Blume–Emery–Griffiths model on the garnet lattice, with J₁, J₂, J₃, K₁, h and D

The infinite garnet lattice has sites (0,2,−3), (−1,0,−2), (3,0,−2), (0,−2,−1), (2,−3,0), (−2,−1,0), (2,1,0), (−2,3,0), (0,2,1), (−3,0,2), (1,0,2), (0,−2,3), repeated with periods (4,4,4), (4,−4,4) and (−4,4,4), with metric R² = x² + y² + z². Each site has a spin S = 0 or ±1, and H = Σ J SᵢSⱼ + Σ K Sᵢ²Sⱼ² + Σ D Sᵢ² − Σ h Sᵢ, counting each pair once, with couplings labelled by symmetry class.

class | R² | example | pairs per site
1 | 6 | (2,1,0) to (0,2,1) | 2
2 | 14 | (−2,−1,0) to (0,2,1) | 4
3 | 16 | (2,−3,0) to (2,1,0) | 1

Bound the ground-state energy per site, E₀, for (J₁, J₂, J₃, K₁, h, D) = (−2, 1, 1, 2, 4, 3), (8, −1, −2, 3, 44, 11) and (8, −2, −1, 7, 12, 11).

With spatial averages M = ⟨S⟩, Q = ⟨S²⟩, C = ⟨SᵢSⱼ⟩ and X = ⟨Sᵢ²Sⱼ²⟩, the energy per site is E = 2J₁C₁ + 4J₂C₂ + J₃C₃ + 2K₁X₁ − hM + DQ. An inequality that holds in every state of a small cluster can be averaged over all the cluster's symmetry images. That makes it a linear constraint on these moments in any configuration, periodic or not. Below, a, b, c, … are the values on a cluster's sites, in order, and brackets give the classes of their pairs. Each step adds a constraint that the last optimum violates, and minimizes E again. The steps were picked from a wider search, with the final certificate known.

For (−2, 1, 1, 2, 4, 3), E = −4M + 3Q − 4C₁ + 4C₂ + C₃ + 4X₁. Term by term, E ≥ −13 at the moments (M, Q, C₁, C₂, C₃, X₁) = (1, 0, 1, −1, −1, 0).
On the site a (2,1,0), the integer N = a has ⟨N⟩ = M and ⟨N²⟩ = Q, so N(N−1) ≥ 0 gives L₁ = −M + Q ≥ 0. It was −1 at the last optimum; now linear programming gives E ≥ −10 at (1, 1, 1, −1, −1, 0).
On (−2,−1,0), (0,2,1) [in class 2], (a+b)(a+b−1) ≥ 0 gives L₂ = −M + Q + C₂ ≥ 0. It was −1; now E ≥ −6 at (1, 1, 1, 0, −1, 0).
On (2,−3,0), (2,1,0) [in class 3], (a+b)(a+b−1) ≥ 0 gives L₃ = −M + Q + C₃ ≥ 0. It was −1, but (0, 1, 1, −1, −1, 0) still reaches −6.
On (2,1,0), (0,2,1) [in class 1], −ab + a²b² ≥ 0 in all 3² states, so L₄ = −C₁ + X₁ ≥ 0. It was −1; now E ≥ −2 at (0, 1, 1, −1, −1, 1).
The certificate is E + 2 = 4L₂ + 4L₄ + (1 − Q) + (1 + C₃), in which no term is negative. From above, a search of periodic cells suggests S = −1 at (−1,0,−2), (0,−2,−1), (−2,−1,0), (2,5,0), (5,0,2), (0,2,5); otherwise S = +1, with periods (4,4,4), (4,−4,4), (−4,4,4) (12-site cell). Per cell SᵢSⱼ sums to 24 over 24, −48 over 48 and −12 over 12 pairs, which matches the optimum, so E₀ = −2.
Relative to the ordering energy (a uniformly random configuration’s energy minus this one’s), 34/9 + 2 = 52/9, the gap went 190%, 138%, 69%, 69%, 0, and dropping one constraint reopens it to 52% (L₂) or 69% (L₄). For general couplings the multipliers are 4J₂ on L₂, h − 4J₂ on L₃, 2K₁ on L₄, h − D on (1 − Q), −2J₁ − 2K₁ on (1 − C₁) and 4J₂ + J₃ − h on (1 + C₃). Varying h alone, the proof holds for 4 ≤ h ≤ 5.

For (8, −1, −2, 3, 44, 11), E = −44M + 11Q + 16C₁ − 4C₂ − 2C₃ + 6X₁. With L₁ to L₄, E ≥ −55 at (1, 1, −1, 1, 1, 0).
On the sites of L₄, (a+b−1)(a+b−2) ≥ 0 gives L₅ = 1 − 3M + Q + C₁ ≥ 0. It was −2; now E ≥ −77/3 at (1/3, 1, −1, 1, 1, 0).
On the sites of L₄, (a+b)(a+b−1) ≥ 0 gives L₆ = −M + Q + C₁ ≥ 0. It was −1/3; now E ≥ −25 at (1/2, 1, −1/2, 1, 1, 0).
On the sites of L₄, −a² − b² + a²b² ≥ −1 in all 3² states, so L₇ = 1 − 2Q + X₁ ≥ 0. It was −1; now E ≥ −45/2 at (1/2, 1/2, 0, 1, 1, 0).
On the sites of L₂, (a−b)(a−b−1) ≥ 0 gives L₈ = Q − C₂ ≥ 0. It was −1/2; now E ≥ −41/2 at (1/2, 1/2, 0, 1/2, 1, 0).
On the sites of L₃, (a−b)(a−b−1) ≥ 0 gives L₉ = Q − C₃ ≥ 0. It was −1/2; now E ≥ −39/2 at (1/2, 1/2, 0, 1/2, 1/2, 0).
On the triangle a (2,−3,0), b (2,1,0), c (1,0,2) [bc in class 1; ac in 2; ab in 3], (b+c−a)(b+c−a−1) ≥ 0 gives L₁₀ = −M + 3Q + 2C₁ − 2C₂ − 2C₃ ≥ 0. It was −1; now E ≥ −37/2 at (1/2, 1/2, 0, 1/2, 0, 0).
On (2,1,0), (0,2,1), (1,0,2) [all pairs in class 1], (a+b+c−1)(a+b+c−2) ≥ 0 gives L₁₁ = 2 − 9M + 3Q + 6C₁ ≥ 0. It was −1; now E ≥ −18 at (2/3, 2/3, 1/3, 2/3, 1/3, 1/3).
On the tetrahedron a (2,1,0), b (−2,3,0), c (1,0,2), d (−1,4,2) [ac, bd in 1; ab, cd in a further class 4′, with R² = 20; ad, bc in a further class 5, with R² = 22], N = a−b+c−d has ⟨N⟩ = 0 and ⟨N²⟩ = 4Q + 4C₁ − 4C₄′ − 4C₅, so N(N−1) ≥ 0 gives Q + C₁ − C₄′ − C₅ ≥ 0. On a (3,0,−2), b (0,−2,−1), c (2,−3,0), d (2,1,0), e (1,0,2) [ad, bc, de in 1; ab, ac, bd, be, ce in 2; cd in 3; ae in 4′], N = a−b−c+d+e has ⟨N⟩ = M and ⟨N²⟩ = 5Q + 6C₁ − 10C₂ − 2C₃ + 2C₄′, so N(N−1) ≥ 0 gives −M + 5Q + 6C₁ − 10C₂ − 2C₃ + 2C₄′ ≥ 0. On a (−2,−1,0), b (−2,3,0), c (0,2,1), d (−3,0,2), e (1,0,2) [ad, bc, ce in 1; ac, ae, bd, cd in 2; ab, de in 3; be in 5], N = b+c+e−a−d has ⟨N⟩ = M and ⟨N²⟩ = 5Q + 6C₁ − 8C₂ − 4C₃ + 2C₅, so N(N−1) ≥ 0 gives −M + 5Q + 6C₁ − 8C₂ − 4C₃ + 2C₅ ≥ 0. Adding these three with weights 2, 1 and 1 cancels C₄′ and C₅ and leaves −2M + 12Q + 14C₁ − 18C₂ − 6C₃ ≥ 0, or L₁₂ = −M + 6Q + 7C₁ − 9C₂ − 3C₃ ≥ 0. It was −4/3; now E ≥ −158/9 at (2/3, 2/3, 1/3, 4/9, 5/9, 1/3).
The certificate is E + 158/9 = (23/9)L₄ + (122/9)L₅ + (31/9)L₇ + (1/2)L₁₀ + (5/18)L₁₁ + (1/3)L₁₂. Take S = 0 where z ≡ 0 mod 3; otherwise S = +1 (36-site cell). Per cell SᵢSⱼ sums to 24 over 72, 64 over 144 and 20 over 36 pairs, which matches the optimum, so E₀ = −158/9.
Relative to the ordering energy, 10 + 158/9 = 248/9, the gap went 136%, 29%, 27%, 18%, 11%, 7.1%, 3.4%, 1.6%, 0, and dropping one constraint reopens it to 13% (L₅), 8.3% (L₇), 0.27% (L₁₀), 1.0% (L₁₁) or 1.6% (L₁₂). Dropping just L₄ costs nothing. The simpler choice of S = 0 where 2x + y + z ≡ 1, 3 mod 8; otherwise S = +1 (12-site cell) has moments (2/3, 2/3, 1/3, 1/2, 1/3, 1/3), so the certificate's nonzero terms are L₁₀ = 1/3 and L₁₂ = 1/6, and it lies (1/2)·(1/3) + (1/3)·(1/6) = 2/9 above the lower bound.

For (8, −2, −1, 7, 12, 11), E = −12M + 11Q + 16C₁ − 8C₂ − C₃ + 14X₁. With L₁ to L₁₂, E ≥ −55/18 at (−1/2, 1/2, −1, −1/18, −1, 0).
On the sites of L₄, ab + a²b² ≥ 0 in all 3² states, so L₁₃ = C₁ + X₁ ≥ 0. It was −1; now E ≥ −49/27 at (1/3, 1/3, 0, 5/27, 0, 0).
On (−2,−1,0), (0,2,1), (1,0,2) [bc in 1; ab, ac in 2], (b+c−a)(b+c−a−1) ≥ 0 gives L₁₄ = −M + 3Q + 2C₁ − 4C₂ ≥ 0. It was −2/27; now E ≥ −31/18 at (1/3, 1/3, 0, 1/6, 1/18, 0).
The certificate is E + 31/18 = (8/3)L₁ + (31/36)L₁₁ + (1/3)L₁₂ + 6L₁₃ + (5/4)L₁₄ + 8X₁. Take S = +1 at (2,−1,−4), (−1,0,−2), (1,4,−2), (4,2,−1), (0,2,1), (5,0,2), (3,4,2), (2,−1,4), (−2,5,4), (0,2,5), (0,−2,7), (2,1,8); otherwise S = 0, with periods (8,0,0), (0,8,0), (4,4,12) (36-site cell). Per cell SᵢSⱼ sums to 0 over 72, 24 over 144 and 2 over 36 pairs, which matches the optimum, so E₀ = −31/18.
Relative to the ordering energy, 122/9 + 31/18 = 275/18, the gap went 8.7%, 0.61%, 0, and dropping one constraint reopens it to 5.6% (L₁₁), 0.73% (L₁₂), 8.7% (L₁₃) or 0.61% (L₁₄). Dropping just L₁ costs nothing. As C₃ = 1/18 − (1/6)L₁ − (1/36)L₁₁ − (1/3)L₁₂ + L₁₃ + (3/4)L₁₄ − X₁, any configuration within ε of E₀ has 1/18 − ε ≤ C₃ ≤ 1/18 + (3/5)ε.

The searches whose results were kept took 0.5 s.